Ternary alloy on the diamond lattice: how to share the energy among clusters

The infinite diamond lattice has sites (0,0,0), (1,1,1), repeated with periods (2,2,0), (2,0,2) and (0,2,2), with metric R² = x² + y² + z². Each site holds an atom X, Y or Z. An X or Y has the energy −μ, and a pair of them has V, labelled by its symmetry class and species. Z has no energy.

class | R² | example | pairs per site
1 | 3 | (0,0,0) to (1,1,1) | 2

Bound the ground-state energy per site, E₀, for (V₁_XX, V₁_YY, V₁_XY, μ_X, μ_Y) = (3, 3, 1, 6, 1), (4, 3, 3, 2, 8) and (4, 4, 1, 4, 4).

With θ and P the fractions of sites and of ordered pairs that hold those species, the energy per site is E = 2V₁_XX P₁_XX + 2V₁_YY P₁_YY + 4V₁_XY P₁_XY − μ_X θ_X − μ_Y θ_Y. If a cluster's energy ε averages to E over its symmetry images, then E₀ ≥ min ε. Equal shares divide each coefficient by the number of such terms in the cluster. Optimized shares, from a linear program, move weight between terms that are congruent under the lattice's symmetries. Consistent marginals also allow differences of congruent products that are not in H, which average to zero too. Every bound is checked exactly on all states. The clusters need not be nested, and a site's letter also stands for its value.

sites | cluster | terms in θ_X, θ_Y, P₁_XX, P₁_YY, P₁_XY | states up to symmetry
5 | a (0,0,0), b (2,2,0), c (1,1,1), d (2,0,2), e (0,2,2) | 5, 5, 4, 4, 8 | 45
6 | a (1,−1,−1), b (2,−2,0), c (0,0,0), d (3,−1,1), e (1,1,1), f (2,0,2) | 6, 6, 6, 6, 12 | 92

For (3, 3, 1, 6, 1), take species X where x ≡ 1 mod 2; otherwise species Z (2-site cell). Its moments (θ_X, θ_Y, P₁_XX, P₁_YY, P₁_XY) are (1/2, 0, 0, 0, 0), so E₀ ≤ −3. The table gives a lowest state of each cluster under equal shares, and its lower bounds. Gaps, in brackets, are relative to the ordering energy (a uniformly random configuration’s energy minus this one’s), −5/9 + 3 = 22/9. Consistent marginals gain nothing over optimized shares on these clusters. An entry “same” repeats the bound to its left.

sites | lowest state | equal | optimized
5 | XXZXX | −24/5 (74%) | −3
6 | ZXXZZX | −3 | same

So E₀ = −3. On 5 sites equal shares pick XXZXX, which, averaged over the cluster's symmetries, gives ⟨cˣ⟩ = 0 but ⟨aˣ⟩ = 1 (aˣ is 1 if a holds X, and otherwise 0), although these are congruent.

For (4, 3, 3, 2, 8), take species Y where x ≡ 0 mod 2; otherwise species Z (2-site cell). Its moments are (0, 1/2, 0, 0, 0), so E₀ ≤ −4. Gaps, in brackets, are relative to the ordering energy, −4/9 + 4 = 32/9. Consistent marginals gain nothing over optimized shares on these clusters.

sites | lowest state | equal | optimized
5 | YYZYY | −32/5 (68%) | −4
6 | ZYYZZY | −4 | same

So E₀ = −4. On 5 sites equal shares pick YYZYY, which gives ⟨cʸ⟩ = 0 but ⟨aʸ⟩ = 1.

For (4, 4, 1, 4, 4), take the structure found for (3, 3, 1, 6, 1). Its moments are (1/2, 0, 0, 0, 0), so E₀ ≤ −2. Gaps, in brackets, are relative to the ordering energy, −4/9 + 2 = 14/9. Consistent marginals gain nothing over optimized shares on these clusters.

sites | lowest state | equal | optimized
5 | XXZXX | −16/5 (77%) | −2
6 | ZXXZZX | −2 | same

So E₀ = −2.

The linear programs took 0.05 s on 5 sites and 0.05 s on 6 sites.